Glauber dynamics of a lattice gas on the checkerboard lattice

Every site of the checkerboard lattice (each site has 4 axial bonds and 2 diagonal bonds) has a particle (●) or none (○). A configuration's weight has a factor 1/2 per axial bond with both ends occupied, 3/2 per diagonal bond with both ends occupied and 3 per particle. At rate 1 each site is redrawn given the rest. Bound the generator's least nonzero decay rate Δ, for all large periodic systems whose sides are multiples of 6 cells.

All bounds and ranges are rounded outwards (lower limits down, upper ones up). The percentage width comes from the printed bounds.

Dobrushin's bound. A one-site difference between two coupled copies heals at rate 1. It spreads to a neighbour no faster than its influence, the total variation by which it changes that neighbour's law. So Δ ≥ 1 − Σ influence. Throughout, outside neighbours are treated as independent, even if shared or adjacent, which only adds cases. A site's law, as one neighbour (the partner) changes, with one row for each value of its odds:
other neighbours | odds ●:○ without the partner | P(●) if the partner is ●, ○ | influence
axial bond (largest only):
axial ●●●, diagonal ●● | 27:32 | 27/91, 27/59 | 864/5369
axial ●●○, diagonal ●● | 27:16 | 27/59, 27/43 | 432/2537
axial ●●○, diagonal ●○ | 9:8 | 9/25, 9/17 | 72/425
axial ●●○, diagonal ○○ | 3:4 | 3/11, 3/7 | 12/77
axial ●○○, diagonal ●● | 27:8 | 27/43, 27/35 | 216/1505
axial ●○○, diagonal ●○ | 9:4 | 9/17, 9/13 | 36/221
axial ●○○, diagonal ○○ | 3:2 | 3/7, 3/5 | 6/35
axial ○○○, diagonal ○○ | 3:1 | 3/5, 3/4 | 3/20
diagonal bond (largest only):
axial ●●●●, diagonal ● | 9:32 | 27/91, 9/41 | 288/3731
axial ●●●○, diagonal ● | 9:16 | 27/59, 9/25 | 144/1475
axial ●●●○, diagonal ○ | 3:8 | 9/25, 3/11 | 24/275
axial ●●○○, diagonal ● | 9:8 | 27/43, 9/17 | 72/731
axial ●●○○, diagonal ○ | 3:4 | 9/17, 3/7 | 12/119
axial ●○○○, diagonal ● | 9:4 | 27/35, 9/13 | 36/455
axial ●○○○, diagonal ○ | 3:2 | 9/13, 3/5 | 6/65
axial ○○○○, diagonal ○ | 3:1 | 9/11, 3/4 | 3/44
Here 1 − (4·6/35 + 2·12/119) gives Δ ≥ 67/595.

Pairs. Minus the generator is a sum H of projectors hₓ = 1 − (conditional average over site x), which commute unless adjacent, so H² ≥ H + Σ{h,h′} over bonds. Also {h,h′} ≥ −c(h + h′), with c the two sites' maximal correlation given the rest. The largest distinct values:
bond | their odds without each other | joint weights | c²
axial | 3:2, 3:2 | [[9,12], [12,8]] | 72²/(21·20·21·20) = 36/1225
diagonal | 3:4, 3:4 | [[27,24], [24,32]] | 288²/(51·56·51·56) = 144/14161
So the largest c on each bond equals the largest influence, and this gains nothing on Dobrushin.

The coefficient of h may depend on the other sites, which h leaves alone. An exact check shows {h,h′} + ah + a′h′ ≥ 0 with these a, listed by the site's odds without its partner, for partner ●, ○:
diagonal bond: 9:32 → 0.078, 0.083; 3:16 → 0.062, 0.068; 9:16 → 0.102, 0.095; 9:8 → 0.105, 0.093; 9:4 → 0.081, 0.077; 9:2 → 0.053, 0.053; 3:8 → 0.088, 0.092; 3:4 → 0.103, 0.1; 3:2 → 0.094, 0.091; 3:1 → 0.069, 0.067
axial bond: 27:32 → 0.17, 0.157; 9:16 → 0.172, 0.13; 27:16 → 0.158, 0.187; 27:8 → 0.125, 0.195; 27:4 → 0.086, 0.182; 3:8 → 0.174, 0.103; 9:8 → 0.173, 0.167; 9:4 → 0.152, 0.183; 9:2 → 0.113, 0.178; 3:4 → 0.182, 0.144; 3:2 → 0.173, 0.171; 3:1 → 0.14, 0.175
Over its bonds, a site's a add up, for example, to 2·0.078 + 4·0.17 = 0.836 amid axial ●●●●, diagonal ●●; 2·0.102 + 0.157 + 3·0.158 = 0.835 amid axial ●●●○, diagonal ●●; 0.095 + 0.088 + 0.13 + 3·0.173 = 0.832 amid axial ●●●○, diagonal ●○; 2·0.105 + 2·0.187 + 2·0.125 = 0.834 amid axial ●●○○, diagonal ●●; 0.093 + 0.103 + 2·0.167 + 2·0.152 = 0.834 amid axial ●●○○, diagonal ●○; 0.077 + 0.094 + 3·0.183 + 0.113 = 0.833 amid axial ●○○○, diagonal ●○; 2·0.1 + 2·0.144 + 2·0.173 = 0.834 amid axial ●●○○, diagonal ○○; 2·0.091 + 3·0.171 + 0.14 = 0.835 amid axial ●○○○, diagonal ○○. The largest possible sum is 0.836, so Δ ≥ 0.164.

Clusters. A semidefinite program shares the products in H² among the bonds and the connected sets of k sites, so that each set's Σb{h,h′} + Σah is ≥ 0 for every boundary. Then Δ ≥ 1 − Σa, summed over the sets that contain a site.
k | shapes | boundary cases | Δ ≥ (each a constant) | Δ ≥ (each a depends on the neighbours) | unknowns in the latter | seconds
2 | 2 | 133 | 0.112 | 0.168 | 44 | 0.06
3 | 4 | 2394 | 0.132 | 0.189 | 274 | 5
Without the positive products of non-neighbours, k = 3 gives 0.188.

Upper bound. Δ ≤ ⟨H²⟩/⟨H⟩ for any test function. Take Σεₓuₓ, with u = 1, 0 on ●, ○ and ε changing sign across axial bonds only. With dₓ = hₓuₓ, the ratio is 1 + 2Σ_bonds Re(ε*ε′)⟨dd′⟩/Σ_sites |ε|²⟨d²⟩. Each average lies between its extremes over all boundary conditions of a surrounding patch:
patch | ⟨d²⟩ | ⟨dd′⟩ axial | ⟨dd′⟩ diagonal | Δ ≤
10 sites (0.04 s) | 0.182 to 0.217 | 0.0263 to 0.0338 | −0.0199 to −0.0139 | 0.388
14 sites (0.06 s) | 0.188 to 0.215 | 0.0279 to 0.0329 | −0.0189 to −0.0152 | 0.340
20 sites (0.8 s) | 0.196 to 0.212 | 0.0294 to 0.0322 | −0.0186 to −0.0162 | 0.293
Per cell, the last is 1 + (−8·0.0294 − 4·0.0162)/(2·0.212). So 0.189 ≤ Δ ≤ 0.293, a width of 35% of the upper bound.